The transverse-field Ising model on an 8-site fragment of the square lattice, at Γ = 1

With Pauli matrices on 8 sites, H = C − Γ Σ Xᵢ and C = Σ J ZᵢZⱼ over 9 bonds:
J = 1 on 1–2, 2–3, 2–4, 3–5, 4–5, 5–6, 5–7, 6–8, 7–8
Bound the lowest energy E₀.

Bounds are rounded outwards (lower ones down, upper ones up), and the values g(b) are rounded down before they are summed. Errors come from the printed bounds.

C is least, −9, in 2 configurations, such as {1,3,4,6,7} down. So −9 − 8×1 = −17 ≤ E₀ ≤ −9. Give each site half of its bonds' energy, of size at most ½Σ|J|. Xᵢ anticommutes with that, so E₀ ≥ −√(1² + 0.5²) − 5×√(1² + 1²) − √(1² + 1.5²) − √(1² + 2²) ≥ −12.228.

No off-diagonal element is positive, so E₀ ≥ min Hψ/ψ over configurations, for any ψ > 0 (Barta). Take ψ = r^(C/2) with r = 0.665. If flipping site i raises C by 2bᵢ, then Hψ/ψ = Σ g(bᵢ) with g(b) = −b/2 − 0.665ᵇ, which is at least −2.196 at b = 4, −1.795 at 3, −1.443 at 2, −1.165 at 1, −1 at 0, −1.004 at −1, −1.262 at −2, −1.901 at −3, −3.114 at −4. The worst configuration at each value of C:
C | configurations | down spins of the worst | Hψ/ψ
−9 | 2 | {1,3,4,6,7} | g(4) + g(3) + 5g(2) + g(1) ≥ −12.371
−7 | 2 | {3,4,6,7} | g(4) + 5g(2) + g(1) + g(−1) ≥ −11.58
−5 | 24 | {2,5} | g(4) + g(3) + 2g(2) + g(1) + 2g(0) + g(−2) ≥ −11.304
−3 | 24 | {1,2,3,4,6,7} | g(4) + 3g(2) + 2g(0) + g(−1) + g(−3) ≥ −11.43
−1 | 76 | {1,3…7} | g(3) + g(2) + g(1) + 4g(0) + g(−4) ≥ −11.517
1 | 76 | {6,7} | 3g(2) + g(0) + g(−1) + 2g(−2) + g(−3) ≥ −10.758
3 | 24 | {2} | g(3) + g(1) + 2g(0) + 3g(−2) + g(−4) ≥ −11.86
5 | 24 | {1…7} | g(2) + 2g(0) + g(−1) + 2g(−2) + g(−3) + g(−4) ≥ −11.986
7 | 2 | {1} | g(1) + g(−1) + 5g(−2) + g(−4) ≥ −11.593
9 | 2 | {} | g(−1) + 5g(−2) + g(−3) + g(−4) ≥ −12.329
So Barta's bound is E₀ ≥ −12.371.

The eigenvector certifies −11.06682 ≤ E₀ ≤ −11.06681. It has mean X ≈ 0.54, and weight ≈ 0.52 on the 2 minima of C. Optimized Barta and Rayleigh bounds, with sizes counted after symmetry, and errors from that upper end relative to the 2.06681 that it gains below −9:
  log ψ ∝ C (1 parameter): −12.362 (63%) and −10.787 (14%)
  a weight per bond (5 parameters): −12.236 (57%) and −10.813 (12%)
  + ZᵢZⱼ at distance 2 (11 parameters): −11.365 (14%) and −10.997 (3.4%)
  + all ZᵢZⱼ (17 parameters): −11.274 (10%) and −11.034 (1.6%)
  + any function of each bᵢ (20 parameters): −11.175 (5.2%) and −11.050 (0.81%)
Minimizing ⟨H⟩ subject only to ⟨O†O⟩ ≥ 0 needs no enumeration. It gives −11.334 (13%; 57 moments) with O spanned by 1 and single Paulis, −11.334 (13%; 89 moments) with bond ZZ too and −11.097 (1.5%; 345 moments, 0.1 s) with all bond strings.

The two simple lower bounds at other fields, each retuned:
Γ | anticommutation ≥ | r | Barta ≥ | E₀ ≤
0.25 | −9.25 | 0.432 | −9.38 | −9.12
3 | −25.82 | 0.851 | −25.84 | −24.78
10 | −80.58 | 0.9514 | −80.58 | −80.22